Temple–Kato bounds from the top down for a hindered plane rotor

(a) A plane rotor has H = −d²/dθ² + V with V = (1/20) cos θ + (1/10) cos 2θ, on 2π-periodic functions and in units of its rotational constant. E₀ < E₁ < … are its levels among states odd in θ. Starting from a crude lower bound on E₂, enclose E₁ and then E₀.
(b) As in (a), with V = cos θ + (1/10) cos 2θ.
(c) As in (a), with V = 2 cos θ + (1/10) cos 2θ.

Bounds are rounded outwards (lower ones down, upper ones up), and energy variances are rounded up. Gaps and percentages come from the rounded numbers as printed.

(a) Writing ψ = f(θ) sin θ turns H into −∇² + V on f, where ∇²f = f″ + 2f′ cot θ, with weight sin²θ, and V gains the constant 1. With c = cos θ ∈ [−1, 1] and the constant 1 included, V = c²/5 + c/20 + 9/10.

Without V, level n is n(n + 2). Since
  V − 7/8 = c²/5 + c/20 + 1/40 = (1/5)(c + 1/8)² + 7/320 ≥ 0
min–max gives E₂ ≥ 8 + 7/8 = 71/8.

Write η for a state's mean energy and σ² for its variance. For χ = c, (H − 4)χ = c³/5 + c²/20 − c/10. Averaging over the normalized measure, ⟨cⁿ⁺²⟩/⟨cⁿ⟩ = (n + 1)/(n + 4) and odd moments vanish, so ⟨c²⟩ = 1/4, ⟨c⁴⟩ = 1/8 and ⟨c⁶⟩ = 5/64. Then
  ‖χ‖² = ⟨c²⟩ = 1/4
  (χ, (H − 4)χ) = ⟨c⁴/5 + c³/20 − c²/10⟩ = 1/40 − 1/40 = 0
  ‖(H − 4)χ‖² = ⟨c⁶/25 + c⁵/50 − 3c⁴/80 − c³/100 + c²/100⟩ = 1/320 − 3/640 + 1/400 = 3/3200
so η₁ = 4 and σ₁² = (3/3200)/(1/4) = 3/800. As (H − E₁)(H − 71/8) ≥ 0, E₁ ≥ 4 − (3/800)/(71/8 − 4) = 5199/1300 > 3.99923.

Now E₁ ≥ 39/10 serves in Temple's inequality for the lowest level. For f = 1, (H − 9/10)f = c²/5 + c/20. With the same moments,
  (f, (H − 9/10)f) = ⟨c²/5 + c/20⟩ = 1/20
  ‖(H − 9/10)f‖² = ⟨c⁴/25 + c³/50 + c²/400⟩ = 1/200 + 1/1600 = 9/1600
so η = 9/10 + 1/20 = 19/20 and σ² = 9/1600 − (1/20)² = 1/320. Thus E₀ ≥ 19/20 − (1/320)/(39/10 − 19/20) = 4479/4720 > 0.94894.

Since E₀ ≤ 19/20, also (H − 19/20)(H − E₁) ≥ 0, and χ gives Kato's E₁ ≤ 4 + (3/800)/(4 − 19/20) = 9763/2440 < 4.00123.

So 0.94894 ≤ E₀ ≤ 0.95000, a gap of 0.10% of the height above the bottom of the well (1.05). Numerically (uncertified) E₀ ≈ 0.949487. On the same scale the lower bound misses it by 0.052%, and the upper by 0.049%. The interval 3.99923 ≤ E₁ ≤ 4.00123, around the numerical 3.999869, is 0.066% of the numerical spacing.

(b) With c = cos θ ∈ [−1, 1] and the constant 1 included, V = c²/5 + c + 9/10.

Without V, level n is n(n + 2). Since
  V − 1/10 = c²/5 + c + 4/5 = (c + 1)(c/5 + 4/5) ≥ 0
min–max gives E₂ ≥ 8 + 1/10.

For χ = 1/8 + c − c²/5, (H − 4)χ = −c⁴/25 + 9c²/200 + c/40 + 1/80. Averaging over the normalized measure, ⟨cⁿ⁺²⟩/⟨cⁿ⟩ = (n + 1)/(n + 4) and odd moments vanish, so ⟨c²⟩ = 1/4, ⟨c⁴⟩ = 1/8, ⟨c⁶⟩ = 5/64 and ⟨c⁸⟩ = 7/128. Then
  ‖χ‖² = ⟨c⁴/25 − 2c³/5 + 19c²/20 + c/4 + 1/64⟩ = 1/200 + 19/80 + 1/64 = 413/1600
  (χ, (H − 4)χ) = ⟨c⁶/125 − c⁵/25 − 7c⁴/500 + c³/25 + 9c²/320 + c/64 + 1/640⟩ = 1/1600 − 7/4000 + 9/1280 + 1/640 = 239/32000
  ‖(H − 4)χ‖² = ⟨c⁸/625 − 9c⁶/2500 − c⁵/500 + 41c⁴/40000 + 9c³/4000 + 7c²/4000 + c/1600 + 1/6400⟩ = 7/80000 − 9/32000 + 41/320000 + 7/16000 + 1/6400 = 169/320000
so η₁ = 4 + (239/32000)/(413/1600) = 33279/8260 and σ₁² = (169/320000)/(413/1600) − (239/8260)² < 0.00121. As (H − E₁)(H − 81/10) ≥ 0, E₁ ≥ 33279/8260 − 0.00121/(81/10 − 33279/8260) > 4.02863.

Now E₁ ≥ 4 serves in Temple's inequality for the lowest level. For f = 1 − c/3, (H − 1)f = −c³/15 − 2c²/15 + c/30 − 1/10. With the same moments,
  ‖f‖² = ⟨c²/9 − 2c/3 + 1⟩ = 1/36 + 1 = 37/36
  (f, (H − 1)f) = ⟨c⁴/45 − c³/45 − 13c²/90 + c/15 − 1/10⟩ = 1/360 − 13/360 − 1/10 = −2/15
  ‖(H − 1)f‖² = ⟨c⁶/225 + 4c⁵/225 + c⁴/75 + c³/225 + c²/36 − c/150 + 1/100⟩ = 1/2880 + 1/600 + 1/144 + 1/100 = 91/4800
so η = 1 + (−2/15)/(37/36) = 161/185 and σ² = (91/4800)/(37/36) − (24/185)² < 0.00162. Thus E₀ ≥ 161/185 − 0.00162/(4 − 161/185) > 0.86975.

Since E₀ ≤ 161/185, also (H − 161/185)(H − E₁) ≥ 0, and χ gives Kato's E₁ ≤ 33279/8260 + 0.00121/(33279/8260 − 161/185) < 4.02932.

So 0.86975 ≤ E₀ ≤ 0.87028, a gap of 0.030% of the height above the bottom of the well (1.77). Numerically (uncertified) E₀ ≈ 0.870014. On the same scale the lower bound misses it by 0.015%, and the upper by 0.015%. The interval 4.02863 ≤ E₁ ≤ 4.02932, around the numerical 4.029255, is 0.022% of the numerical spacing. Note that η₁ ≈ 4.028935 lies below E₁, so it is no upper bound.

(c) With c = cos θ ∈ [−1, 1] and the constant 1 included, V = c²/5 + 2c + 9/10.

Without V, level n is n(n + 2). Since
  V + 9/10 = c²/5 + 2c + 9/5 = (c + 1)(c/5 + 9/5) ≥ 0
min–max gives E₂ ≥ 8 − 9/10 = 71/10.

For χ = 1/4 + c − 2c²/5, (H − 4)χ = −2c⁴/25 − 3c³/5 + 9c²/100 + 2c/5 + 1/40. Averaging over the normalized measure, ⟨cⁿ⁺²⟩/⟨cⁿ⟩ = (n + 1)/(n + 4) and odd moments vanish, so ⟨c²⟩ = 1/4, ⟨c⁴⟩ = 1/8, ⟨c⁶⟩ = 5/64 and ⟨c⁸⟩ = 7/128. Then
  ‖χ‖² = ⟨4c⁴/25 − 4c³/5 + 4c²/5 + c/2 + 1/16⟩ = 1/50 + 1/5 + 1/16 = 113/400
  (χ, (H − 4)χ) = ⟨4c⁶/125 + 4c⁵/25 − 82c⁴/125 − 11c³/50 + 33c²/80 + c/8 + 1/160⟩ = 1/400 − 41/500 + 33/320 + 1/160 = 239/8000
  ‖(H − 4)χ‖² = ⟨4c⁸/625 + 12c⁷/125 + 216c⁶/625 − 43c⁵/250 − 4759c⁴/10000 + 21c³/500 + 329c²/2000 + c/50 + 1/1600⟩ = 7/20000 + 27/1000 − 4759/80000 + 329/8000 + 1/1600 = 769/80000
so η₁ = 4 + (239/8000)/(113/400) = 9279/2260 and σ₁² = (769/80000)/(113/400) − (239/2260)² < 0.0229. As (H − E₁)(H − 71/10) ≥ 0, E₁ ≥ 9279/2260 − 0.0229/(71/10 − 9279/2260) > 4.098104.

Now E₁ ≥ 4 serves in Temple's inequality for the lowest level. For f = 1 − 5c/8 + c²/8, (H − 1)f = c⁴/40 + c³/8 − c²/16 + 3c/16 − 7/20. With the same moments,
  ‖f‖² = ⟨c⁴/64 − 5c³/32 + 41c²/64 − 5c/4 + 1⟩ = 1/512 + 41/256 + 1 = 595/512
  (f, (H − 1)f) = ⟨c⁶/320 − 39c⁴/640 + 3c³/16 − 143c²/640 + 13c/32 − 7/20⟩ = 1/4096 − 39/5120 − 143/2560 − 7/20 = −8463/20480
  ‖(H − 1)f‖² = ⟨c⁸/1600 + c⁷/160 + c⁶/80 − c⁵/160 + 213c⁴/6400 − 71c³/640 + 101c²/1280 − 21c/160 + 49/400⟩ = 7/204800 + 1/1024 + 213/51200 + 101/5120 + 49/400 = 30187/204800
so η = 1 + (−8463/20480)/(595/512) = 2191/3400 and σ² = (30187/204800)/(595/512) − (1209/3400)² < 0.000394. Thus E₀ ≥ 2191/3400 − 0.000394/(4 − 2191/3400) > 0.644294.

Since E₀ ≤ 2191/3400, also (H − 2191/3400)(H − E₁) ≥ 0, and χ gives Kato's E₁ ≤ 9279/2260 + 0.0229/(9279/2260 − 2191/3400) < 4.112369.

So 0.644294 ≤ E₀ ≤ 0.644412, a gap of 0.0046% of the height above the bottom of the well (2.54). Numerically (uncertified) E₀ ≈ 0.6443466. On the same scale the lower bound misses it by 0.0021%, and the upper by 0.0026%. The interval 4.098104 ≤ E₁ ≤ 4.112369, around the numerical 4.1041710, is 0.41% of the numerical spacing.